A wire network of eight cells at flux 1/8 per square

· · 1 · ·
2 2 1 3 4
2 5 6 6 7
8 6 6 6 ·

Equal digits mark the unit squares of one cell, and thin wires follow the cells' outlines. With f = 1/8 flux quanta per square, bound the lowest eigenvalue λ of (−i d/ds − a)², where a is the vector potential along a wire and junctions are Kirchhoff. In a superconductor, λ sets the Little–Parks shift of Tc.

Bounds are rounded outwards (lower ones down, upper ones up). Percentages come from the printed bounds.

From the picture's lower left corner, the junctions are at A(2, 3), B(3, 3), C(4, 3), D(2, 2), E(3, 2), F(4, 2), G(5, 2), H(0, 1), I(1, 1), J(4, 1), K(1, 0). A ring of length P whose flux is δ from an integer costs at least (2πδ/P)². Share out each wire's kinetic energy among rings:

cells enclosed | wires | P | flux | level | share | share×level ≥
3 | BC BE CF EF | 4 | 1/8 | π²/256 | 1/6 | 0.0064
4 | CF CG FG | 4 | 1/8 | π²/256 | 1/3 | 0.0128
5 | DI DI′ | 4 | 1/8 | π²/256 | 1/6 | 0.0064
6 | DE DI EF FJ IK JK | 10 | 5/8 | 9π²/1600 | 1/3 | 0.0185
7 | FG FJ GJ | 4 | 1/8 | π²/256 | 1/3 | 0.0128
8 | HI HK IK | 4 | 1/8 | π²/256 | 1/6 | 0.0064
1, 2 | AB AH BE DE DI′ HI | 12 | 5/8 | π²/256 | 1/3 | 0.0128
1, 3 | AB AD BC CF DE EF | 8 | 3/8 | 9π²/1024 | 1/6 | 0.0144
2, 5 | AD AH DI HI | 8 | 1/2 | π²/64 | 1/6 | 0.0257
2, 8 | AD AH DI′ HK IK | 10 | 1/2 | π²/100 | 1/6 | 0.0164
3, 4 | BC BE CG EF FG | 6 | 1/4 | π²/144 | 1/6 | 0.0114
4, 7 | CF CG FJ GJ | 6 | 1/4 | π²/144 | 1/6 | 0.0114
1, 2, 5, 6, 8 | AB AH BE EF FJ HK JK | 16 | 3/2 | π²/256 | 1/6 | 0.0064
2, 3, 5, 6, 7, 8 | AD AH BC BE CF DE FG GJ HK JK | 18 | 3/2 | π²/324 | 1/6 | 0.0050
1, 3, 4, 5, 6, 7, 8 | AB AD BC CG DI′ GJ HI HK JK | 18 | 3/2 | π²/324 | 1/3 | 0.0101

No wire's shares may exceed 1 in all, and each wire collects share×level from every ring through it. The phase θ is for later.

wire | cells beside it | ℓ | θ = 2πf∫x dy | share used | cost per probability
AB | 1 | 3 | −π/4 | 1 | 0.0128 + 0.0144 + 0.0064 + 0.0101 = 0.0437
AD | 1, 2 | 1 | −π/2 | 1 | 0.0144 + 0.0257 + 0.0164 + 0.0050 + 0.0101 = 0.0716
AH | 2 | 4 | 0 | 1 | 0.0128 + 0.0257 + 0.0164 + 0.0064 + 0.0050 = 0.0663
BC | 3 | 1 | 0 | 1 | 0.0064 + 0.0144 + 0.0114 + 0.0050 + 0.0101 = 0.0473
BE | 1, 3 | 1 | −3π/4 | 1 | 0.0064 + 0.0128 + 0.0114 + 0.0064 + 0.0050 = 0.0420
CF | 3, 4 | 1 | −π | 1 | 0.0064 + 0.0128 + 0.0144 + 0.0114 + 0.0050 = 0.0500
CG | 4 | 2 | −5π/4 | 1 | 0.0128 + 0.0114 + 0.0114 + 0.0101 = 0.0457
DE | 1, 6 | 1 | 0 | 1 | 0.0185 + 0.0128 + 0.0144 + 0.0050 = 0.0507
DI | 5, 6 | 2 | −π/2 | 2/3 | 0.0064 + 0.0185 + 0.0257 = 0.0506
DI′ | 2, 5 | 2 | −π/4 | 1 | 0.0064 + 0.0128 + 0.0164 + 0.0101 = 0.0457
EF | 3, 6 | 1 | 0 | 1 | 0.0064 + 0.0185 + 0.0144 + 0.0114 + 0.0064 = 0.0571
FG | 4, 7 | 1 | 0 | 1 | 0.0128 + 0.0128 + 0.0114 + 0.0050 = 0.0420
FJ | 6, 7 | 1 | −π | 1 | 0.0185 + 0.0128 + 0.0114 + 0.0064 = 0.0491
GJ | 7 | 2 | −5π/4 | 1 | 0.0128 + 0.0114 + 0.0050 + 0.0101 = 0.0393
HI | 2, 8 | 1 | 0 | 1 | 0.0064 + 0.0128 + 0.0257 + 0.0101 = 0.0550
HK | 8 | 2 | 0 | 1 | 0.0064 + 0.0164 + 0.0064 + 0.0050 + 0.0101 = 0.0443
IK | 6, 8 | 1 | −π/4 | 2/3 | 0.0185 + 0.0064 + 0.0164 = 0.0413
JK | 6 | 4 | −π | 1 | 0.0185 + 0.0064 + 0.0050 + 0.0101 = 0.0400

The cheapest wire bounds the whole, so λ ≥ 0.0393, set by GJ. From above, London's trial state has constant modulus. If its phase winds (0, 0, 0, 0, 0, 1, 0, 0) times around the cells, its loop currents 2πj obey Kirchhoff's equations, with lengths as resistances and winding − flux as the source:

6j₁ − j₂ − j₃ − j₆ = −1/4
−j₁ + 8j₂ − 2j₅ − j₈ = −3/8
−j₁ + 4j₃ − j₄ − j₆ = −1/8
−j₃ + 4j₄ − j₇ = −1/8
−2j₂ + 4j₅ − 2j₆ = −1/8
−j₁ − j₃ − 2j₅ + 10j₆ − j₇ − j₈ = 1 − 5/8
−j₄ − j₆ + 4j₇ = −1/8
−j₂ − j₆ + 4j₈ = −1/8

Thus j ≈ (−0.06488, −0.07883, −0.06167, −0.05803, −0.07005, 0.00122, −0.04545, −0.05065), and Σj×(right side) ≈ 0.08197. Times 4π², over the total length 31, this gives λ ≤ 0.1044. The windings (0, 1, 0, 0, 0, 1, 0, 0) give the next-lowest value, 0.1058.

Solving on each wire gives an exact count. The levels below k² number Σ⌊kℓ/π⌋ plus the negative pivots of the Hermitian matrix with diagonal Σ cot kℓ and off-diagonals −Σexp(iθ)/sin kℓ.

Here every kℓ is below π, so only the pivots count.

k | pivots, A to K | count
0.2859 | 4.72, 7.30, 6.64, 7.08, 6.21, 8.87, 3.78, 4.96, 5.80, 1.29, 0.00098 | 0
0.286 | 4.72, 7.30, 6.63, 7.08, 6.20, 8.87, 3.78, 4.96, 5.80, 1.29, −0.0035 | 1

The count gives 0.081738 ≤ λ ≤ 0.081796. The rings reach 48% of that upper bound, and London's exceeds it by 28%.

The three methods at this and other fields:

flux f | rings' bound, best shares | λ | London's bound | windings
1/20 | 0.0239 | 0.0399 to 0.0400 | 0.0432 | (0, 0, 0, 0, 0, 0, 0, 0)
1/10 | 0.0375 | 0.0695 to 0.0696 | 0.0741 | (0, 0, 0, 0, 0, 1, 0, 0)
1/8 | 0.0422 | 0.081738 to 0.081796 | 0.105 | (0, 0, 0, 0, 0, 1, 0, 0)
1/5 | 0.0393 | 0.111 to 0.112 | 0.161 | (0, 1, 0, 0, 0, 1, 0, 0)
3/10 | 0.0638 | 0.142 to 0.143 | 0.211 | (1, 1, 0, 0, 0, 2, 0, 0)
2/5 | 0.0436 | 0.178 to 0.179 | 0.331 | (1, 1, 0, 1, 1, 2, 0, 0)
1/2 | 0.0752 | 0.172 to 0.173 | 0.348 | (1, 2, 0, 1, 0, 3, 0, 0)